Raising a lower bound with many small moment matrices: 7 electrons in 6 orbitals of nitrogen difluoride with its N–F3 bond stretched to 2.40 Å

Nitrogen difluoride (F₂N, SMILES F[N]F, with its heavy atoms numbered from the left), with its N–F3 bond stretched from 1.33 to 2.40 Å. Bond lengths in Å: F1–N 1.33. We keep 7 electrons in 6 atom-centred combinations of ROHF/cc-pVDZ orbitals of the doublet, and freeze the other 18. They are 1 = sp(F1→N), 2 = sp(N→F1), 3 = p(N→F3), 4 = p(F3→N), 5 = s(N), 6 = pz(N).

Let a_p and b_p remove an up and a down electron from orbital p, and E_pq = a_p†a_q + b_p†b_q. Then H = Σ h_pq E_pq + ½ Σ (pq|rs) (E_pq E_rs − δ_qr E_ps) is defined by these rounded integrals, with h_pq = h_qp and (pq|rs) = (qp|rs) = (rs|pq). Any others are set to zero. That can drop small repulsion integrals, apart from their mean field, which we add to h. With that and the rounding, this H is only a model of the active space. Energies are in millihartree.
h11 = −3524, h22 = −3956, h33 = −3629, h44 = −2223, h55 = −4002, h66 = −3667, h12 = −525, h13 = −7, h14 = 1, h15 = −172, h23 = −23, h24 = 1, h25 = −233, h34 = 18, h35 = −74, h45 = −20
(11|11) = 1138, (11|22) = 550, (11|33) = 440, (11|44) = 197, (11|55) = 376, (11|66) = 449, (22|22) = 877, (22|33) = 681, (22|44) = 231, (22|55) = 677, (22|66) = 701, (33|33) = 696, (33|44) = 254, (33|55) = 667, (33|66) = 640, (44|44) = 855, (44|55) = 234, (44|66) = 229, (55|55) = 761, (55|66) = 687, (66|66) = 728
(12|12) = 18, (13|13) = 4, (15|15) = 7, (16|16) = 4, (23|23) = 48, (25|25) = 87, (26|26) = 50, (34|34) = 4, (35|35) = 124, (36|36) = 35, (56|56) = 130
(11|12) = 17, (11|13) = −3, (11|14) = −3, (11|15) = −49, (11|23) = 3, (11|25) = 77, (11|34) = −18, (11|35) = −6, (22|12) = 33, (22|14) = −2, (22|15) = 12, (22|23) = 4, (22|25) = 68, (22|34) = −16, (33|12) = 5, (33|15) = 11, (33|23) = 6, (33|25) = 17, (33|34) = −12, (33|35) = 21, (44|14) = 3, (44|15) = 3, (44|23) = 7, (44|25) = −4, (44|34) = −4, (44|35) = 38, (44|45) = −9, (55|12) = −7, (55|13) = 3, (55|15) = 26, (55|23) = −11, (55|25) = −54, (55|34) = −13, (55|35) = −15, (66|12) = 5, (66|15) = 11, (66|25) = 20, (66|34) = −14, (66|35) = 3
(12|25) = 20, (12|35) = −2, (13|23) = −2, (15|25) = −13, (16|26) = −2, (23|24) = −2, (23|25) = 3, (23|35) = 31, (25|34) = −2, (25|35) = −8, (26|36) = 3, (26|56) = 34, (34|35) = 5, (35|45) = −3, (36|56) = 7

E₀ is the lowest energy of this finite-basis H for 7 electrons with total spin 1/2. ⟨H⟩ is linear in the moments γ_pq = ⟨E_pq⟩ and Γ(pq|rs) = ⟨E_pq E_rs⟩ − δ_qr γ_ps, the spin-free one- and two-electron reduced density matrices (RDMs). As H is real, we can take the state to be real, with γ_pq = γ_qp and Γ(pq|rs) = Γ(rs|pq) = Γ(qp|sr). Minimizing ⟨H⟩ over all values of the moments that meet a chosen set of necessary conditions is a semidefinite program, and gives a lower bound (the variational 2-RDM method, or bootstrap).

Our operators are the excitations E_pq, the triplet excitations M_pq = √6 b_p†a_q, the singlet pairs S_pq = b_q a_p + b_p a_q, the triplet pairs T_pq = √6 a_q a_p, the hole pairs S† and T†, and c_p = √2 a_p and c†. The square roots only clear fractions. Averaging a state over all directions of its spin leaves γ and Γ unchanged, so we always do so, for trial states too. Then γ and Γ determine the averages of our operators' products. Normal ordering gives
⟨S_pq†S_rs⟩ = Γ(pr|qs) + Γ(ps|qr)
⟨T_pq†T_rs⟩ = Γ(pr|qs) − Γ(ps|qr)
For holes, add 2δ_pq w_rs + 2δ_rs w_pq − δ_ps w_rq − δ_rq w_ps to each Γ(pq|rs), where w = δ − γ.

The N-representability conditions that we impose are:
- Sum rules, two for the number of electrons and one for the total spin: Σ γ_pp = 7, Σ_r Γ(pq|rr) = 6γ_pq and Σ Γ(pq|qp) = −12.
- Box bounds: 0 ≤ γ_pp ≤ 2, 0 ≤ Γ(pp|qq) ≤ 4, and any other γ is within ±1 and Γ within ±2.
- ⟨A†A⟩ ≥ 0 for each single operator A above.
- The square O†O has ⟨O†O⟩ ≥ 0 for every real combination O of the operators in a chosen basis, so that their moment matrix ⟨A†B⟩ is positive semidefinite. It has a block for each type of operator, and the constant 1 counts as type E. Complete blocks give the P (S, T), Q (S†, T†) and G (E, M) conditions.

This H is small enough to diagonalize, so we do that first. To make a trial state, we take the main kets of the exact lowest state, and optimize and round their amplitudes. This trial state, which we don't normalize, gives an upper bound. In its kets, pq creates the singlet pair a_p†b_q† + a_q†b_p†, pp creates a_p†b_p†, and a lone p creates a_p†.
ψ = 100|11 34 55 6⟩ + 89|12 34 55 6⟩ + 46|22 34 55 6⟩ + 39|11 36 55 4⟩ + 33|12 36 55 4⟩ + 30|11 44 55 6⟩ + 28|12 44 55 6⟩ + 18|22 36 55 4⟩ + 17|22 44 55 6⟩ + 13|11 33 55 6⟩ + 10|12 33 55 6⟩ − 8|11 33 45 6⟩ − 7|12 33 45 6⟩ − 6|11 22 34 6⟩ + 5|22 33 55 6⟩ + 4|11 26 34 5⟩ − 4|22 33 45 6⟩ + 3|11 24 55 6⟩ − 3|11 33 44 6⟩ − 3|11 33 56 4⟩ − 3|12 33 44 6⟩ − 3|12 33 56 4⟩ − 3|14 22 55 6⟩ + 3|14 23 55 6⟩ + 3|22 34 56 1⟩ + 3|26 34 55 1⟩ − 2|11 22 36 4⟩ − 2|11 24 35 6⟩ − 2|11 35 44 6⟩ − 2|12 35 44 6⟩ + 2|13 44 55 6⟩ + 2|14 22 35 6⟩ − 2|22 33 44 6⟩ − 2|22 33 56 4⟩ − |22 35 44 6⟩
Its energy is U ≈ −15885.825. The orbitals hold 1.29, 0.72, 0.95, 1.05, 1.99 and 1.00 electrons. By the gap we mean U minus the lower bound, and by a gain or loss a rise or fall of the lower bound. We also solve with complete blocks beforehand, and use that bound and E₀ to judge our progress and decide when to stop.

We start with these operators in the basis:
Complete blocks: E, M
The bound is then −15956.7.

Small matrices are cheaper than large ones, so instead of enlarging that basis we now choose small sets of operators of one type, and require each set's own moment matrix to be positive semidefinite. Sets may overlap. A step can start a new set, extend one, or merge two, and its cost is the number of new entries below the diagonal. At each step we look for moves that would rule out the current minimizer, and shortlist them by cheap estimates that use ψ. We try each candidate by solving again, and keep the one that gains most for its cost. Those that we show or work through are picked afterwards: the best of each sort of move, and a random sample of the others. Choices are made before rounding, and ties or very near ties are broken arbitrarily. Gains, losses and computed bounds follow from the rounded gaps, so a very small gain or loss shows as zero. Moments, matrix entries, weights and other diagnostics are each rounded from unrounded values, so they can disagree in the last digits, or show as zero when small. Numbers are computed in floating point unless they are called proved. Proved bounds are rounded outwards, and the windows between them come from the printed numbers. By the minimizer we mean the optimal moments, taken near their analytic centre if they aren't unique.

Steps 1 to 7, showing only what we keep:
step | gap | choice | cost | gain
1 | 70.9 | start {S55†, S66†} | 1 | 15.3
2 | 55.6 | start {S33†, S55†} | 1 | 10.2
3 | 45.4 | start {S34†, S44†} | 1 | 10.7
4 | 34.7 | add S22† to {S33†, S55†} | 2 | 7.3
5 | 27.44 | merge {S55†, S66†} and {S22†, S33†, S55†} | 2 | 5.11
6 | 22.33 | start {S15†, S66†} | 1 | 0.65
7 | 21.68 | start {S16†, S56†} | 1 | 0.72

The dual solution is a certificate: it writes ⟨H⟩ as the bound plus nonnegative terms, such as weighted squares. A term's slack is its value in ψ, so the slacks add up to the gap and show where the bound, or ψ, falls short. In a tight certificate, an operator's square can therefore have a large weight only if the operator nearly annihilates ψ. A certificate's split into squares isn't unique, so squares that we quote in different places can come from different splits.

Step 8. The gap is 20.96. We try 23 candidates, and show 6.
Terms with most slack, taking at most one from each block: the square of S55† + 0.25 S66† + 0.22 S33† + 0.18 S22† with weight 122 has 3.1; the square of E53 + 0.79 E32 + 0.46 E23 − 0.44 E31 + … with weight 64 has 2.3.
The off-diagonal moments that lower the minimizer's energy most, relative to ψ, are Γ(25|25) = −0.11 (−0.04 in ψ; coefficient 87 in ⟨H⟩, counting every term with this moment), γ15 = 0.007 (−0.002 in ψ; coefficient −344 in ⟨H⟩) and Γ(26|26) = −0.06 (0.00 in ψ; coefficient 50 in ⟨H⟩).
candidate | a violated O | ⟨O†O⟩ | in ψ | cost | gain
merge {S22†, S33†, S55†, S66†} and {S15†, S66†} | S15† + 0.4 S33† | −0.027 | 0.042 | 3 | 0.68
add S15† to {S22†, S33†, S55†, S66†} | S15† + 0.4 S33† | −0.027 | 0.042 | 4 | 0.68
start {S11†, S12†} | S11† + 0.5 S12† | −0.010 | 0.0021 | 1 | 0.37
start {S11†, S12†, S66†} | S11† + S66† + 0.5 S12† | −0.28 | 0.002 | 3 | 0.68
start {S12†, S22†, S55†} | S12† + S22† + S55† | −0.070 | 0.014 | 3 | 0.84
start {S23†, S35†} | S35† + 0.1 S23† | −0.0059 | 0.0046 | 1 | 0.17
We start {S11†, S12†}.

Step 9. The gap is 20.59. We try 21 candidates, and show 7.
The minimizer has Γ(46|56) = −0.060 (0.00 in ψ; coefficient 0 in ⟨H⟩), γ44 = 1.07, γ55 = 1.97, γ66 = 0.995, Γ(44|55) = 2.11, Γ(45|54) = −1.05 and Γ(66|66) = 0. For O = S45† + S66†,
⟨O†O⟩ = [2 − γ44 − γ55 + Γ(44|55) + Γ(45|54)] + [4 − 4γ66 + 2Γ(66|66)] + 4Γ(46|56) = 0.02 + 0.02 − 0.24 = −0.20, against 0.013 in ψ.
candidate | a violated O | ⟨O†O⟩ | in ψ | cost | gain
merge {S22†, S33†, S55†, S66†} and {S15†, S66†} | S15† + 0.4 S33† | −0.029 | 0.042 | 3 | 0.67
add S55† to {S11†, S12†} | S11† + 0.7 S55† + 0.4 S12† | −0.025 | 0.012 | 2 | 0.67
start {S22, S66} | S66 + 0.3 S22 | −0.041 | 0.030 | 1 | 0.21
start {S11†, S45†, S66†} | S66† + 0.8 S45† + 0.4 S11† | −0.23 | 0.059 | 3 | 0.18
start {S15†, S33†, S34†} | S15† + 0.9 S33† + 0.3 S34† | −0.15 | 0.009 | 3 | 0.39
start {S45†, S66†} | S45† + S66† | −0.20 | 0.013 | 1 | 0.09
start {T12†, T24†} | T12† + 0.04 T24† | −0.0031 | 0.0041 | 1 | 0.20
We add S55† to {S11†, S12†}.

Step 10. The gap is 19.92. We try 20 candidates, and show 6.
Slack in each block or other part of the certificate, leaving out any that rounds to zero: single operators 0.4, E 9.1, M 7.5, S† 2.9.
The minimizer has Γ(46|56) = −0.066 (0.00 in ψ; coefficient 0 in ⟨H⟩), γ44 = 1.08, γ55 = 1.97, γ66 = 0.995, Γ(44|55) = 2.11, Γ(45|54) = −1.05 and Γ(66|66) = 0. For O = S45† + S66†,
⟨O†O⟩ = [2 − γ44 − γ55 + Γ(44|55) + Γ(45|54)] + [4 − 4γ66 + 2Γ(66|66)] + 4Γ(46|56) = 0.01 + 0.02 − 0.26 = −0.23, against 0.013 in ψ.
candidate | a violated O | ⟨O†O⟩ | in ψ | cost | gain
merge {S22†, S33†, S55†, S66†} and {S15†, S66†} | S15† + 0.5 S55† + 0.4 S33† | −0.051 | 0.031 | 3 | 0.82
add S11† to {S22†, S33†, S55†, S66†} | S66† + 0.4 S11† | −0.050 | 0.051 | 4 | 0.40
add S12† to {S22†, S33†, S55†, S66†} | S66† + 0.8 S12† + 0.8 S22† | −0.20 | 0.018 | 4 | 0.86
add S66† to {S11†, S12†, S55†} | S11† + S66† + 0.5 S12† | −0.29 | 0.002 | 3 | 0.37
start {S22, S66} | S66 + 0.4 S22 | −0.057 | 0.053 | 1 | 0.31
start {S45†, S66†} | S45† + S66† | −0.23 | 0.013 | 1 | 0.11
We start {S22, S66}.

Step 11. The gap is 19.61. We try 20 candidates, and show 6.
The minimizer has γ22 = 0.723 (0.716 in ψ) and Γ(12|21) = 0.559 (0.540 in ψ; coefficient 18 in ⟨H⟩). For A = T12† and B = T14†,
⟨A†A⟩ = 6 − 3γ11 − 3γ22 + Γ(11|22) − Γ(12|21) = 0
⟨A†B⟩ = −3γ24 + Γ(11|24) − Γ(12|41) = 0.055, ⟨B†B⟩ = 6 − 3γ11 − 3γ44 + Γ(11|44) − Γ(14|41) = 1.01
So O = A − 0.05B has ⟨O†O⟩ = −0.0030, against 0.0036 in ψ.
candidate | a violated O | ⟨O†O⟩ | in ψ | cost | gain
merge {S22†, S33†, S55†, S66†} and {S15†, S66†} | S15† + 0.5 S55† + 0.4 S33† | −0.049 | 0.031 | 3 | 0.80
add S15† to {S22†, S33†, S55†, S66†} | S15† + 0.5 S55† + 0.4 S33† | −0.049 | 0.031 | 4 | 0.80
start {S11†, S45†, S66†} | S66† + 0.9 S45† + 0.3 S11† | −0.22 | 0.039 | 3 | 0.10
start {S34†, S35†} | S35† + 0.06 S34† | −0.0068 | 0.0053 | 1 | 0.20
start {T12†, T14†} | T12† − 0.05 T14† | −0.0030 | 0.0036 | 1 | 0.16
start {T12†, T24†} | T12† + 0.04 T24† | −0.0031 | 0.0041 | 1 | 0.17
We merge {S22†, S33†, S55†, S66†} and {S15†, S66†}.

Step 12. The gap is 18.81. We try 21 candidates, and show 9.
candidate | a violated O | ⟨O†O⟩ | in ψ | cost | gain
merge {S11†, S12†, S55†} and {S15†, S22†, S33†, S55†, S66†} | S11† + S66† − 0.4 S22† + 0.2 S33† + 0.1 S15† | −0.18 | 0.018 | 8 | 1.36
add S12 to {S22, S66} | S66 + 0.9 S22 − 0.4 S12 | −0.079 | 0.017 | 2 | 0.15
add S11† to {S15†, S22†, S33†, S55†, S66†} | S66† + 0.9 S11† − 0.4 S22† | −0.14 | 0.001 | 5 | 0.51
add S12† to {S15†, S22†, S33†, S55†, S66†} | S66† + 0.8 S12† + 0.7 S22† | −0.11 | 0.001 | 5 | 1.14
start {S11, S12, S66} | S66 + 0.7 S11 − 0.7 S12 | −0.10 | 0.020 | 3 | 0.35
start {S11†, S45†, S66†} | S66† + 0.8 S45† + 0.3 S11† | −0.20 | 0.037 | 3 | 0.16
start {S23†, S35†} | S35† + 0.1 S23† | −0.0064 | 0.0046 | 1 | 0.21
start {S34†, S35†} | S35† + 0.06 S34† | −0.0061 | 0.0053 | 1 | 0.20
start {T12†, T24†} | T12† + 0.04 T24† | −0.0032 | 0.0041 | 1 | 0.19
We add S12† to {S15†, S22†, S33†, S55†, S66†}.

Step 13. The gap is 17.67. We try 22 candidates, and show 6.
The minimizer has γ34 = 0.49 (0.42 in ψ; coefficient 36 in ⟨H⟩) and Γ(13|53) = −0.010 (−0.001 in ψ; coefficient 0 in ⟨H⟩). For A = S15†, B = S33† and C = S34†,
⟨A†A⟩ = 2 − γ11 − γ55 + Γ(11|55) + Γ(15|51) = 0.015
⟨A†B⟩ = 2Γ(13|53) = −0.0194, ⟨B†B⟩ = 4 − 4γ33 + 2Γ(33|33) = 0.302
⟨A†C⟩ = Γ(13|54) + Γ(14|53) = −0.024, ⟨B†C⟩ = −2γ34 + 2Γ(33|34) = −0.690, ⟨C†C⟩ = 2 − γ33 − γ44 + Γ(33|44) + Γ(34|43) = 1.73
So O = A + 0.8B + 0.3C has ⟨O†O⟩ = −0.013, against 0.0044 in ψ.
candidate | a violated O | ⟨O†O⟩ | in ψ | cost | gain
add S12 to {S22, S66} | S66 + 0.9 S22 − 0.5 S12 | −0.14 | 0.010 | 2 | 0.35
add S34† to {S12†, S15†, S22†, S33†, S55†, S66†} | S12† − 0.9 S33† + 0.8 S22† − 0.4 S34† | −0.071 | 0.014 | 6 | 0.54
start {S11, S12, S66} | S66 − 0.8 S12 + 0.7 S11 | −0.15 | 0.008 | 3 | 0.63
start {S13†, S35†} | S35† − 0.1 S13† | −0.0043 | 0.0044 | 1 | 0.12
start {S44†, S45†, S66†} | S66† + 0.8 S45† − 0.5 S44† | −0.24 | 0.002 | 3 | 0.07
start {T12†, T14†} | T12† − 0.05 T14† | −0.0027 | 0.0036 | 1 | 0.14
We start {S11, S12, S66}.

Step 14. The gap is 17.04. We try 24 candidates, and show 4.
The minimizer has Γ(33|55) = 1.85 (1.89 in ψ) and γ44 = 1.075 (1.054 in ψ). For A = S35† and B = S44†,
⟨A†A⟩ = 2 − γ33 − γ55 + Γ(33|55) + Γ(35|53) = 0
⟨A†B⟩ = 2Γ(34|54) = 0.023, ⟨B†B⟩ = 4 − 4γ44 + 2Γ(44|44) = 0.033
So O = A − 0.5B has ⟨O†O⟩ = −0.015, against 0.0072 in ψ.
candidate | a violated O | ⟨O†O⟩ | in ψ | cost | gain
add S35† to {S11†, S12†, S55†} | S35† + 0.8 S11† + 0.4 S12† | −0.028 | 0.0058 | 3 | 0.32
start {S34†, S35†} | S35† + 0.06 S34† | −0.0064 | 0.0053 | 1 | 0.20
start {S35†, S44†} | S35† − 0.5 S44† | −0.015 | 0.0072 | 1 | 0.08
start {S45†, S66†} | S45† + S66† | −0.21 | 0.013 | 1 | 0.05
We start {S34†, S35†}.

Step 15. The gap is 16.84. We try 23 candidates, and show 8.
candidate | a violated O | ⟨O†O⟩ | in ψ | cost | gain
merge {S11†, S12†, S55†} and {S34†, S35†} | S35† + 0.9 S11† + 0.5 S12† + 0.01 S34† | −0.024 | 0.0047 | 6 | 0.37
add S26† to {S16†, S56†} | S56† + 0.4 S26† + 0.3 S16† | −0.012 | 0.0079 | 2 | 0.24
add S34† to {S12†, S15†, S22†, S33†, S55†, S66†} | S33† − 0.9 S12† − 0.7 S22† + 0.4 S34† | −0.077 | 0.015 | 6 | 0.49
add S13† to {S34†, S35†} | S35† − 0.1 S13† + 0.06 S34† | −0.0049 | 0.0047 | 2 | 0.20
add S23† to {S34†, S35†} | S35† + 0.1 S23† + 0.05 S34† | −0.0058 | 0.0043 | 2 | 0.24
add S66† to {S34†, S35†} | S35† + 0.8 S66† | −0.025 | 0.0048 | 2 | 0.07
start {S26†, S56†} | S56† + 0.2 S26† | −0.0044 | 0.012 | 1 | 0.24
start {S44†, S66†} | S66† − 0.9 S44† | −0.10 | 0.028 | 1 | 0.00
We start {S26†, S56†}.

Step 16. The gap is 16.60. We try 23 candidates, and show 9.
The minimizer has Γ(36|56) = −0.012 (0.000 in ψ; coefficient 14 in ⟨H⟩) and Γ(33|55) = 1.85 (1.89 in ψ). For A = S35† and B = S66†,
⟨A†A⟩ = 2 − γ33 − γ55 + Γ(33|55) + Γ(35|53) = 0.005
⟨A†B⟩ = 2Γ(36|56) = −0.024, ⟨B†B⟩ = 4 − 4γ66 + 2Γ(66|66) = 0.010
So O = A + 0.9B has ⟨O†O⟩ = −0.030, against 0.0048 in ψ.
candidate | a violated O | ⟨O†O⟩ | in ψ | cost | gain
merge {S11†, S12†, S55†} and {S34†, S35†} | S35† + 0.9 S11† + 0.4 S12† + 0.02 S34† | −0.021 | 0.011 | 6 | 0.36
add S33 to {S11, S12, S66} | S12 − 0.9 S11 − 0.7 S33 | −0.062 | 0.045 | 3 | 0.16
add S35† to {S12†, S15†, S22†, S33†, S55†, S66†} | S35† + 0.9 S66† | −0.030 | 0.0048 | 6 | 0.42
add S44† to {S12†, S15†, S22†, S33†, S55†, S66†} | S66† − 0.9 S44† | −0.13 | 0.028 | 6 | 0.06
add S23† to {S34†, S35†} | S35† + 0.1 S23† + 0.05 S34† | −0.0067 | 0.0043 | 2 | 0.32
add S66† to {S34†, S35†} | S35† + 0.9 S66† | −0.030 | 0.0048 | 2 | 0.07
start {S44†, S66†} | S66† − 0.9 S44† | −0.13 | 0.028 | 1 | 0.00
start {T12†, T14†} | T12† − 0.05 T14† | −0.0023 | 0.0036 | 1 | 0.12
start {T12†, T24†} | T12† + 0.04 T24† | −0.0025 | 0.0041 | 1 | 0.13
We add S23† to {S34†, S35†}.

Step 17. The gap is 16.28. We try 23 candidates, and show 8.
candidate | a violated O | ⟨O†O⟩ | in ψ | cost | gain
merge {S11†, S12†, S55†} and {S23†, S34†, S35†} | S35† + 0.9 S11† + 0.4 S12† + 0.1 S23† + 0.02 S34† | −0.020 | 0.011 | 9 | 0.36
add S33 to {S11, S12, S66} | S12 − 0.9 S11 − 0.8 S33 | −0.10 | 0.054 | 3 | 0.29
add S44† to {S12†, S15†, S22†, S33†, S55†, S66†} | S66† − 0.9 S44† | −0.10 | 0.028 | 6 | 0.06
start {S35†, S66†} | S35† + 0.9 S66† | −0.023 | 0.0048 | 1 | 0.03
start {S44†, S66†} | S66† − 0.9 S44† | −0.10 | 0.028 | 1 | 0.00
start {S45†, S66†} | S45† + S66† | −0.18 | 0.013 | 1 | 0.05
start {T12†, T15†} | T12† + 0.2 T15† | −0.0020 | 0.0040 | 1 | 0.11
start {T12†, T24†} | T12† + 0.04 T24† | −0.0026 | 0.0041 | 1 | 0.14
We start {T12†, T24†}.

Step 18. The gap is 16.14. We try 23 candidates, and show 7.
candidate | a violated O | ⟨O†O⟩ | in ψ | cost | gain
merge {S11†, S12†, S55†} and {S23†, S34†, S35†} | S35† + 0.8 S11† + 0.4 S12† + 0.1 S23† + 0.02 S34† | −0.023 | 0.0043 | 9 | 0.38
add S35† to {S11†, S12†, S55†} | S11† + S35† + 0.5 S12† | −0.024 | 0.0065 | 3 | 0.30
add S45† to {S11†, S12†, S55†} | S11† + 0.9 S45† + 0.6 S55† + 0.4 S12† | −0.035 | 0.018 | 3 | 0.23
start {S12, S22, S33} | S22 + 0.8 S33 − 0.6 S12 | −0.12 | 0.056 | 3 | 0.26
start {S25†, S66†} | S25† + S66† | −0.021 | 0.0052 | 1 | 0.01
start {S35†, S66†} | S35† + 0.9 S66† | −0.023 | 0.0048 | 1 | 0.03
start {S44†, S45†, S66†} | S66† + 0.8 S45† − 0.6 S44† | −0.25 | 0.003 | 3 | 0.05
We add S35† to {S11†, S12†, S55†}.

Step 19. The gap is 15.84. We try 22 candidates, and show 9.
The minimizer has Γ(46|56) = −0.051 (0.00 in ψ; coefficient 0 in ⟨H⟩), γ44 = 1.07, γ55 = 1.97, γ66 = 0.999, Γ(44|55) = 2.11, Γ(45|54) = −1.05 and Γ(66|66) = 0.004. For O = S45† + S66†,
⟨O†O⟩ = [2 − γ44 − γ55 + Γ(44|55) + Γ(45|54)] + [4 − 4γ66 + 2Γ(66|66)] + 4Γ(46|56) = 0.020 + 0.012 − 0.204 = −0.172, against 0.013 in ψ.
candidate | a violated O | ⟨O†O⟩ | in ψ | cost | gain
merge {S34†, S44†} and {S11†, S12†, S35†, S55†} | S11† − S44† + 0.5 S12† + 0.4 S55† + 0.3 S35† | −0.15 | 0.040 | 8 | 0.07
add S33 to {S11, S12, S66} | S12 − 0.9 S11 − 0.9 S33 | −0.13 | 0.064 | 3 | 0.40
add S44† to {S12†, S15†, S22†, S33†, S55†, S66†} | S66† − 0.9 S44† | −0.12 | 0.028 | 6 | 0.08
add S45† to {S11†, S12†, S35†, S55†} | S11† + 0.8 S45† + 0.6 S55† + 0.4 S12† | −0.020 | 0.016 | 4 | 0.10
start {S11, S12, S33} | S12 − 0.9 S11 − 0.9 S33 | −0.13 | 0.064 | 3 | 0.36
start {S11†, S12†, S44†} | S11† − 0.9 S44† + 0.5 S12† | −0.10 | 0.031 | 3 | 0.02
start {S35†, S66†} | S35† + 0.9 S66† | −0.023 | 0.0048 | 1 | 0.02
start {S44†, S66†} | S66† − 0.9 S44† | −0.12 | 0.028 | 1 | 0.00
start {S45†, S66†} | S45† + S66† | −0.17 | 0.013 | 1 | 0.05
We add S33 to {S11, S12, S66}.

Step 20. The gap is 15.44. We try 20 candidates, and show 8.
Terms with most slack: the square of M55 + 0.52 M15 + 0.52 M51 + 0.51 M21 + … with weight 23 has 2.3; the square of E11 + 0.61 E22 + 0.44 E52 − 1.67 + … with weight 216 has 1.5.
Off the diagonal, the energy is lowered most by Γ(25|25) = −0.08 (−0.04 in ψ; coefficient 87 in ⟨H⟩), γ15 = 0.008 (−0.002 in ψ; coefficient −344 in ⟨H⟩), Γ(34|55) = 0.97 (0.85 in ψ; coefficient −26 in ⟨H⟩) and Γ(35|35) = −0.037 (−0.013 in ψ; coefficient 124 in ⟨H⟩).
The minimizer has Γ(46|56) = −0.057 (0.00 in ψ; coefficient 0 in ⟨H⟩), γ44 = 1.08, γ55 = 1.97, γ66 = 0.997, Γ(44|55) = 2.11, Γ(45|54) = −1.05 and Γ(66|66) = 0.001. For O = S45† + S66†,
⟨O†O⟩ = [2 − γ44 − γ55 + Γ(44|55) + Γ(45|54)] + [4 − 4γ66 + 2Γ(66|66)] + 4Γ(46|56) = 0.010 + 0.014 − 0.228 = −0.204, against 0.013 in ψ.
candidate | a violated O | ⟨O†O⟩ | in ψ | cost | gain
add S44 to {S22, S66} | S66 − 0.5 S44 | −0.13 | 0.063 | 2 | 0.03
add S45† to {S12†, S15†, S22†, S33†, S55†, S66†} | S45† + S66† | −0.20 | 0.013 | 6 | 0.08
add S66† to {S23†, S34†, S35†} | S35† + 0.9 S66† | −0.028 | 0.0048 | 3 | 0.09
add S33† to {S11†, S12†, S35†, S55†} | S55† − 0.7 S35† + 0.3 S11† + 0.3 S33† | −0.010 | 0.018 | 4 | 0.05
add S45† to {S11†, S12†, S35†, S55†} | S11† + 0.7 S45† + 0.6 S55† + 0.45 S12† | −0.016 | 0.0068 | 4 | 0.08
add T15† to {T12†, T24†} | T12† + 0.3 T15† | −0.0015 | 0.0048 | 2 | 0.13
start {S34, S44, S66} | S66 − 0.9 S44 + 0.3 S34 | −0.37 | 0.014 | 3 | 0.04
start {S45†, S66†} | S45† + S66† | −0.20 | 0.013 | 1 | 0.05
We add T15† to {T12†, T24†}.

We stop here, because our limited search finds no candidate that gains much for its cost, though a wider one might. We end with 9 sets and 37 entries, for which the bound is −15901.14 and the gap is 15.31:
set | loss if removed
S22, S66 | 0.00
S11, S12, S33, S66 | 1.19
S34†, S44† | 8.92
S16†, S56† | 0.00
S12†, S15†, S22†, S33†, S55†, S66† | 39.4
S26†, S56† | 0.42
S23†, S34†, S35† | 0.74
S11†, S12†, S35†, S55† | 1.30
T12†, T15†, T24† | 0.27
Merging all the sets of each type would take 104 entries and leave a gap of 14.41.

Completing every block, which gives all of P, Q and G, would leave a gap of 12.16. Adding the T1 and T2 conditions as well, ⟨O†O + OO†⟩ ≥ 0 for every cubic O, would leave 2.490.

The sum-of-squares certificate for the conditions that we chose, rounded to rational numbers and verified in exact arithmetic, proves E₀ ≥ −15901.14. These are some of its main squares:
weight | operator | slack
355 | E11 − 0.39 E12 + 0.29 E52 − 1.86 + … | 1.2
191 | E22 + 0.55 E12 − 0.28 E21 − 1.41 + … | 0.5
94 | M12 + 0.56 M22 − 0.26 M11 − 0.25 M21 + … | 1.0
54 | M55 + 0.37 M21 − 0.32 M22 + 0.3 M15 + … | 1.3
21 | M22 − 0.79 M21 − 0.57 M52 − 0.23 M15 + … | 0.7
16 | S12† + 0.9 S22† − 0.55 S15† − 0.16 S66† + … | 0.1
The operator E11 − 1.4 E12 takes an electron from the antibonding combination of sp(F1→N) and sp(N→F1), φ1 − 1.4φ2 (where φ_p is orbital p), which holds only 0.03 electrons. So its square averages to only 0.11 in ψ, against 2.0 for E11 alone.
To see why E22 and the constant go together, note that E22|12 34 55 6⟩ = |12 34 55 6⟩. So this ket of ψ is annihilated by E22 − 1. Its square averages to 0.45 in ψ, against 0.88 for E22 alone.
The operator M12 + 0.7 M22 puts an electron into the bonding combination of sp(F1→N) and sp(N→F1), φ1 + 0.7φ2, which already holds 1.97 electrons. So its square averages to only 0.050 in ψ, against 0.49 for M12 alone.

With the trial state, we have proved −15901.14 ≤ E₀ ≤ −15885.82, a window of 15.32. Our earlier diagonalization gave E₀ ≈ −15887.48, so the lower bound is off by 13.66 and the upper by 1.66.